Cutting [22]annulene into fragments: lower bounds in the Hubbard model

The molecule is C₂₂H₂₂, with the SMILES C1=CC=CC=CC=CC=CC=CC=CC=CC=CC=CC=C1. Its 22 carbons, numbered in that order, have one π orbital each, and the 22 bonds are 1–2–…–22 and 1–22. The Hamiltonian is H = −t Σ hᵢⱼ + U Σ nᵢ↑nᵢ↓, where hᵢⱼ = Σσ (c†ᵢσ cⱼσ + h.c.) hops along a bond. Here t = 1 and U = 12, so energies are in units of t.

We bound E₀, the lowest energy of this finite lattice model with 22 π electrons, using interacting pieces of at most four atoms.

Bounds are rounded outwards (lower ones down, upper ones up). Gaps and percentages come from the printed numbers.

From above, the best determinant found, which breaks spin symmetry with |n↑ − n↓| up to 0.97, gives −3.641 and a matrix-product state of bond dimension 300 gives E₀ ≤ −4.963, with a hopping energy of −9.68. For a lower bound, put xᵢ = nᵢ − 1 and qᵢ = xᵢ²/2. Since Σxᵢ = 0, the on-site terms equal 12Σqᵢ. If H is cut into pieces, E₀ is at least the sum of their lowest eigenvalues, each taken over all electron numbers N and spins S (Anderson's bound).

Start with the bonds. Each term is shared equally among those of the 22 pieces that contain it. Like pieces share a row.

piece | how many | N, S | energy ≥
−h₁₂ + 6(q₁ + q₂) | 22 | 2, 0 | −0.6056

So E₀ ≥ −22×0.6056 = −13.3232.

The next table tunes the shares, then adds a free-electron piece that spans the whole graph (its minimum is −Σ|one-electron levels|), and then lets overlapping pieces trade terms Sᵢ·Sⱼ, xᵢxⱼ and longer hops that cancel in the sum.

pieces | how many | atoms in each | equal | tuned | free piece | trades | gap/hopping energy | seconds
bonds | 22 | 2 | −13.33 | −13.33 | −13.33 | −13.33 | 86% | 0.2
stars (an atom and its neighbours) | 22 | 3 | −7.79 | −6.10 | −6.10 | −6.10 | 12% | 0.5
connected sets of four | 22 | 4 | −7.37 | −5.55 | −5.55 | −5.55 | 6.1% | 0.8

For the connected sets of four, the three steps remove 76%, 0% and 0% of the equal shares' gap.

Here is a whole certificate on the connected sets of four, with the shares from the column “tuned” rounded. Copies are images under the symmetries of H. A piece's slack is its mean in the symmetry-averaged trial state less its bound.

piece | copies | N, S | energy ≥ | slack
−0.25(h₁₂ + h₃₄) − 0.5h₂₃ + 0.15(q₁ + q₄) + 5.85(q₂ + q₃) | 22 | 4, 0 | −0.252 | 0.026

So E₀ ≥ −22×0.252 = −5.544. At best, −5.544 ≤ E₀ ≤ −4.963.